Two qubits with XX coupling, and one mode with transverse coupling

With Pauli matrices X, Y, Z and an untruncated oscillator a, in units of a's quantum,
H = 0.5(Z₁ + Z₂) + 0.25X₁X₂ + a†a + (0.6X₁ + 0.3X₂)(a + a†).
Bound the ground energy E from below, by sums of squares and by constraints on the ground state's moments.

Bounds are rounded outwards (lower ones down, upper ones up). Gaps and percentages come from the printed numbers.

H is real and commutes with Z₁Z₂(−1)^(a†a). A Ritz state with up to 10 quanta gives E ≤ −1.24905475, which is S ≈ 0.218 below the uncoupled level at −1.031. Dropping the square A†A with A = 0.6X₁ + 0.3X₂ + a leaves −0.45 + 0.5(Z₁ + Z₂) − 0.11X₁X₂, so E ≥ −1.4561, a gap of 0.95 S.

Any other squares A†A may be dropped too, if what remains acts on the qubits alone. Letting A combine a, a† and qubit operators of the same symmetry gives −1.2596, closing 95% of that gap. Further terms in A, the best pair first, with the runners-up in brackets:
X₁X₂a and X₁X₂a†: −1.24923, 99.9% closed (in their place, the pair with Z₁a would reach about −1.25087 and that with Z₁Z₂a −1.25170).

Pruned and rounded, such a certificate is H = R + Σ Qᵢⱼvᵢ†vⱼ, with Q positive semidefinite and given by its lower triangle:
v = (X₁, X₂, iY₂, X₁Z₂, iY₁Z₂, iZ₁Y₂, a, a†, X₁X₂a, X₁X₂a†),
Q = [0.263; 0.145, 0.263; −0.038, −0.125, 0.206; 0.125, 0.038, 0.139, 0.206; 0, 0, −0.125, −0.125, 0.113; 0, 0, 0.125, 0.125, −0.112, 0.113; 0.323, 0.127, −0.09, 0.09, 0.065, −0.065, 0.452; −0.023, 0.023, −0.09, −0.09, 0.065, −0.065, 0, 0.048; 0.127, 0.323, −0.09, 0.09, −0.065, 0.065, 0.047, 0, 0.452; 0.023, −0.023, 0.09, 0.09, −0.065, 0.065, 0, −0.047, 0, 0.048].
Expanding reproduces H's terms with oscillators, here up to adjoints:
X₁a: 0.323 − 0.023 + 0.323 − 0.023 = 0.6
X₂a: 0.127 + 0.023 + 0.127 + 0.023 = 0.3
a†a: 0.452 + 0.048 + 0.452 + 0.048 = 1
iY₂a: 0.09 − 0.09 + 0.09 − 0.09 = 0
X₁Z₂a: 0.09 − 0.09 + 0.09 − 0.09 = 0
iY₁Z₂a: −0.065 + 0.065 − 0.065 + 0.065 = 0
iZ₁Y₂a: 0.065 − 0.065 + 0.065 − 0.065 = 0
X₁X₂a†a: 2·0.047 − 2·0.047 = 0
What remains is R = −1.26, so E ≥ −1.26. This short version closes 95% of the first gap.

Allowing every A that is linear in the oscillator is the same as minimizing ⟨H⟩ over moments of degree 2 with all ⟨A†A⟩ ≥ 0, and gives −1.2490563. An eigenstate also has ⟨[H, O]⟩ = 0.
A ground state has ⟨O†[H, O]⟩ ≥ 0 as well, since O cannot lower its energy. One case limits the fourth moment:
O = a²: ⟨1.2X₁a†²a + 0.6X₂a†²a + 2a†²a²⟩ ≤ 0.

In the table O runs over the products whose commutator fits the degree, and ⟨Oᵢ†[H, Oⱼ]⟩ is a positive matrix.
constraints | moments | lower bound | gap/S | time
degree 2: squares | 27 | −1.2490563 | 7.1e-6 | 10 ms
and [H, O] | 27 | −1.24905552 | 3.5e-6 | 20 ms
and O†[H, O] | 27 | −1.24905528 | 2.4e-6 | 50 ms
degree 4: squares alone | 65 | −1.2490563 | 7.1e-6 | 30 ms
and O†[H, O] for O = a² | 65 | −1.24905558 | 3.8e-6 | 30 ms
and [H, O] | 65 | −1.24905510 | 1.6e-6 | 30 ms
and O†[H, O] | 65 | −1.24905478* | 1.4e-7 | 0.1 s
*Proved, but the solver was too inaccurate to tell whether these constraints give more.
Squares of degree 4 alone gain nothing, as their quartic terms cannot cancel. The solver's residuals are bounded with the ground state's ‖aᵏψ‖ ≤ 0.9ᵏ, which follows from taking those powers for O. Maximizing ⟨H⟩ under the last row's constraints gives E ≤ −1.2490547 with no trial state.

With ⟨H⟩ held below the Ritz bound, the sixth row encloses these moments of the equal mixture of ground states:
moment | first row's optimum (uncertified) | proved
⟨Z₁⟩ | −0.800 | [−0.8002, −0.8001]
⟨Z₂⟩ | −0.948 | [−0.9481, −0.9480]
⟨X₁X₂⟩ | 0.065 | [0.0649, 0.0650]
⟨X₁a⟩ | −0.386 | [−0.3858, −0.3857]
⟨X₂a⟩ | −0.203 | [−0.2034, −0.2033]
⟨a²⟩ | 0.292 | [0.2924, 0.2925]
⟨a†a⟩ | 0.194 | [0.1937, 0.1938]